3-state Potts model on the ruby lattice, with J₁, J₂, J₃ and J₄

The infinite ruby lattice has sites (−1,−1), (2,−1), (1,1), (3,1), (−1,2), (1,3), repeated with periods (5,0) and (0,5), with metric R² = x² + xy + y². Each site has one of 3 colours s, and H = Σ J δ(sᵢ, sⱼ), counting each pair once, with couplings labelled by symmetry class.

class | R² | example | pairs per site
1 | 3 | (2,−1) to (1,1) | 1
2 | 4 | (1,1) to (3,1) | 1
3 | 7 | (4,−1) to (1,1) | 1
4 | 9 | (−2,1) to (1,1) | 1

Bound the ground-state energy per site, E₀, for (J₁, J₂, J₃, J₄) = (−10, −6, 2, 11), (−3, 1, −2, 2), (−6, 4, −4, 3) and (3, 2, 1, 1).

With spatial averages P = ⟨δ(sᵢ, sⱼ)⟩, the energy per site is E = J₁P₁ + J₂P₂ + J₃P₃ + J₄P₄. An inequality that holds in every state of a small cluster can be averaged over all the cluster's symmetry images. That makes it a linear constraint on these moments in any configuration, periodic or not. Below, a, b, c, … are the values on a cluster's sites, in order, and brackets give the classes of their pairs. Each step adds a constraint that the last optimum violates, and minimizes E again. The steps were picked from a wider search, with the final certificate known.

For (−10, −6, 2, 11), E = −10P₁ − 6P₂ + 2P₃ + 11P₄. Term by term, E ≥ −16 at the moments (P₁, P₂, P₃, P₄) = (1, 1, 0, 0).
On the triangle a (−2,1), b (1,1), c (−1,2) [ac, bc in class 1; ab in 4], weights 1, 1, −1 give ⟨Σ N²⟩ = 3 − 4P₁ + 2P₄ ≥ 1, or L₁ = 1 − 2P₁ + P₄ ≥ 0. Here N is the total weight of the sites of one colour, and 3 integers with a given sum have the least Σ N² when as equal as possible. It was −1 at the last optimum; now linear programming gives E ≥ −11 at (1/2, 1, 0, 0).
On the right triangle a (2,−1), b (1,1), c (3,1) [ab in 1; bc in 2; ac in 3], weights 1, −1, 1 give ⟨Σ N²⟩ = 3 − 2P₁ − 2P₂ + 2P₃ ≥ 1, or L₂ = 1 − P₁ − P₂ + P₃ ≥ 0. It was −1/2; now E ≥ −10 at (1/2, 1, 1/2, 0).
On a (2,−1), b (4,−1), c (1,1), d (3,1), e (−1,2), f (4,2), g (1,3), k (−1,4), l (2,4), with [ab] for δ(a, b), add these lines, whose means follow the arrows:
  −3([ac] + [bd] + [ce] + [df] + [gk] + [gl]) → −18P₁
  −([cd] + [cg] + [dg]) − 2([ab] + [ek] + [fl]) → −9P₂
  [ad] + [bc] + [ck] + [dl] + [eg] + [fg] → 6P₃
  4([ae] + [bf] + [kl]) → 12P₄
Over 3⁹ states the least sum is −13, so L₃ = 13 − 18P₁ − 9P₂ + 6P₃ + 12P₄ ≥ 0. It was −2; now E ≥ −28/3 at (1/2, 1, 5/6, 0).
On the sites of L₃, add:
  −([ac] + [bd] + [ce] + [df] + [gk] + [gl]) → −6P₁
  −([cd] + [cg] + [dg]) − 2([ab] + [ek] + [fl]) → −9P₂
  −([ad] + [bc] + [ck] + [dl] + [eg] + [fg]) → −6P₃
  4([ae] + [bf] + [kl]) → 12P₄
Over 3⁹ states the least sum is −13, so L₄ = 13 − 6P₁ − 9P₂ − 6P₃ + 12P₄ ≥ 0. It was −4; now E ≥ −26/3 at (1/2, 7/9, 1/2, 0).
The certificate is E + 26/3 = (1/2)L₃ + (1/6)L₄ + 3P₄, in which no term is negative. From above, a search of periodic cells suggests colour 1 at (4,−3), (2,−1), (4,−1), (1,1), (3,1), (1,3); colour 2 at (1,−2), (−1,−1), (6,1), (8,1), (4,2), (2,4); otherwise colour 3, with periods (5,5), (−5,10) (18-site cell). Per cell 6 of 18, 18 of 18, 6 of 18 and 0 of 18 pairs are alike, and the moments are (1/3, 1, 1/3, 0), so E₀ = −26/3.
Relative to the ordering energy (a uniformly random configuration’s energy minus this one’s), −1 + 26/3 = 23/3, the gap went 96%, 30%, 17%, 8.7%, 0, and dropping one constraint reopens it to 10% (L₃) or 8.7% (L₄). The simpler choice of colour 1 at (−1,−3), (1,−2), (2,−1), (3,6); colour 2 at (1,1), (−1,2), (1,3), (−1,4); otherwise colour 3, with periods (5,0), (−5,10) (12-site cell) has moments (1/2, 1/3, 2/3, 0), so the certificate's nonzero terms are L₃ = 5 and L₄ = 3, and it lies (1/2)·5 + (1/6)·3 = 3 above the lower bound.

For (−3, 1, −2, 2), E = −3P₁ + P₂ − 2P₃ + 2P₄. With L₁ to L₄, E ≥ −7/2 at (1/2, 0, 1, 0).
On the sites of L₂, weights −1, 1, 1 give ⟨Σ N²⟩ = 3 − 2P₁ + 2P₂ − 2P₃ ≥ 1, or L₅ = 1 − P₁ + P₂ − P₃ ≥ 0. It was −1/2; now E ≥ −89/30 at (1/2, 7/15, 29/30, 0).
On a (1,3), b (3,1), c (2,−1), d (−1,2) [ab in 2; bc, da in 3; cd in 4], one of a = b, b = c, c ≠ d, d = a must fail. Their failure rates obey (1 − P₂) + 2(1 − P₃) + (P₄) ≥ 1, or L₆ = 2 − P₂ − 2P₃ + P₄ ≥ 0. It was −2/5; now E ≥ −17/6 at (1/2, 1/3, 5/6, 0).
On a (2,−1), b (4,−1), c (1,1), d (3,1), e (−1,2), f (4,2), g (2,4) [ac, bd, ce, df in 1; ab, cd, fg in 2; ad, bc, dg in 3; ae, bf in 4; cf, cg, de in a further class 6, with R² = 13; af, be, bg, eg in a further class 7, with R² = 19; ag, ef in a further class 8′, with R² = 25], weights 1, 2, −1, −2, −1, 1, 1 give ⟨Σ N²⟩ = 13 − 12P₁ + 10P₂ − 12P₃ + 2P₄ ≥ 1, or L₇ = 6 − 6P₁ + 5P₂ − 6P₃ + P₄ ≥ 0. It was −1/3; now E ≥ −11/4 at (1/2, 3/8, 13/16, 0).
On the sites of L₃, add:
  −([ac] + [bd] + [ce] + [df] + [gk] + [gl]) → −6P₁
  [ab] + [ek] + [fl] → 3P₂
  −([ad] + [bc] + [ck] + [dl] + [eg] + [fg]) → −6P₃
  [ae] + [bf] + [kl] → 3P₄
Over 3⁹ states the least sum is −6, so L₈ = 2 − 2P₁ + P₂ − 2P₃ + P₄ ≥ 0. It was −1/4; now E ≥ −5/2 at (1/2, 0, 1/2, 0).
The certificate is E + 5/2 = (1/2)L₁ + L₈ + (1/2)P₄. Take colour 1 at (−1,−3), (1,−2), (2,−1), (3,6); colour 2 at (1,1), (−1,2), (1,3), (−1,4); otherwise colour 3, with periods (5,0), (−5,10) (12-site cell). Per cell 6 of 12, 4 of 12, 8 of 12 and 0 of 12 pairs are alike, and the moments are (1/2, 1/3, 2/3, 0), so E₀ = −5/2.
Relative to the ordering energy, −2/3 + 5/2 = 11/6, the gap went 55%, 25%, 18%, 14%, 0, and dropping one constraint reopens it to 16% (L₁) or 14% (L₈). The simpler choice of colour 1 at (−1,2), (1,3); colour 2 at (2,−1), (3,1); otherwise colour 3, with periods (5,0), (0,5) (6-site cell) has moments (0, 0, 1, 0), so the certificate's nonzero term is L₁ = 1, and it lies (1/2)·1 = 1/2 above the lower bound.

For (−6, 4, −4, 3), E = −6P₁ + 4P₂ − 4P₃ + 3P₄. With L₁ to L₈, E ≥ −5 at (1/2, 0, 1/2, 0).
On the sites of L₃, add:
  −2([ac] + [bd] + [ce] + [df] + [gk] + [gl]) → −12P₁
  [ab] + [cd] + [cg] + [dg] + [ek] + [fl] → 6P₂
  −([ad] + [bc] + [ck] + [dl] + [eg] + [fg]) → −6P₃
  2([ae] + [bf] + [kl]) → 6P₄
Over 3⁹ states the least sum is −8, so L₉ = 4 − 6P₁ + 3P₂ − 3P₃ + 3P₄ ≥ 0. It was −1/2; now E ≥ −14/3 at (1/3, 0, 2/3, 0).
The certificate is E + 14/3 = 2L₅ + (2/3)L₉ + P₄. Take colour 1 where 2x + y ≡ 2, 3 mod 10; colour 2 for 7, 8; otherwise colour 3 (12-site cell). Per cell 4 of 12, 0 of 12, 8 of 12 and 0 of 12 pairs are alike, which matches the optimum, so E₀ = −14/3.
Relative to the ordering energy, −1 + 14/3 = 11/3, the gap went 9.1%, 0, and dropping one constraint reopens it to 9.1% (L₉). Dropping just L₅ costs nothing. For general couplings the multipliers are J₁ − 2J₃ on L₅, (J₃ − J₁)/3 on L₉, J₂ + J₃ on P₂ and J₁ − J₃ + J₄ on P₄. Varying J₂ alone, the proof holds for J₂ ≥ 4.

For (3, 2, 1, 1), E = 3P₁ + 2P₂ + P₃ + P₄. With L₁ to L₉, E ≥ 0 at (0, 0, 0, 0).
On the rectangle a (2,−1), b (4,−1), c (1,1), d (3,1) [ac, bd in 1; ab, cd in 2; ad, bc in 3], unit weights give ⟨Σ N²⟩ = 4 + 4P₁ + 4P₂ + 4P₃ ≥ 4+1+1, or L₁₀ = −1 + 2P₁ + 2P₂ + 2P₃ ≥ 0. It was −1; now E ≥ 1/2 at (0, 0, 1/2, 0).
On the sites of L₃, add:
  2([ac] + [bd] + [ce] + [df] + [gk] + [gl]) → 12P₁
  2([ab] + [cd] + [cg] + [dg] + [ek] + [fl]) → 12P₂
  [ad] + [bc] + [ck] + [dl] + [eg] + [fg] → 6P₃
  [ae] + [bf] + [kl] → 3P₄
Over 3⁹ states the least sum is 4, so L₁₁ = −4 + 12P₁ + 12P₂ + 6P₃ + 3P₄ ≥ 0. It was −1; now E ≥ 2/3 at (0, 0, 2/3, 0).
The certificate is E − 2/3 = (1/6)L₁₁ + P₁ + (1/2)P₄. Take colour 1 at (−1,−1), (1,1), (2,4), (3,6); colour 2 at (2,−1), (3,1), (−1,4), (1,6); otherwise colour 3, with periods (5,0), (−5,10) (12-site cell). Per cell 0 of 12, 0 of 12, 8 of 12 and 0 of 12 pairs are alike, which matches the optimum, so E₀ = 2/3.
Relative to the ordering energy, 7/3 − 2/3 = 5/3, the gap went 40%, 10%, 0, and dropping one constraint reopens it to 10% (L₁₁). For general couplings the multipliers are J₃/6 on L₁₁, J₁ − 2J₃ on P₁, J₂ − 2J₃ on P₂ and (2J₄ − J₃)/2 on P₄. Varying J₃ alone, the proof holds for 0 ≤ J₃ ≤ 1. Below 0 the structure is beaten by colour 1 at (−1,2), (1,3); colour 2 at (2,−1), (3,1); otherwise colour 3, with periods (5,0), (0,5) (6-site cell), with moments (0, 0, 1, 0). Above 1 it is beaten by colour 1 at (−1,−3), (6,−2), (−1,−1), (1,1), (4,2), (1,3), (−3,4), (3,6); colour 2 at (−3,−1), (2,−1), (−2,1), (3,1), (−1,4), (4,4), (1,6), (6,6); otherwise colour 3, with periods (10,0), (0,10) (24-site cell), with moments (0, 1/6, 1/3, 0).

The searches whose results were kept took 0.5 s.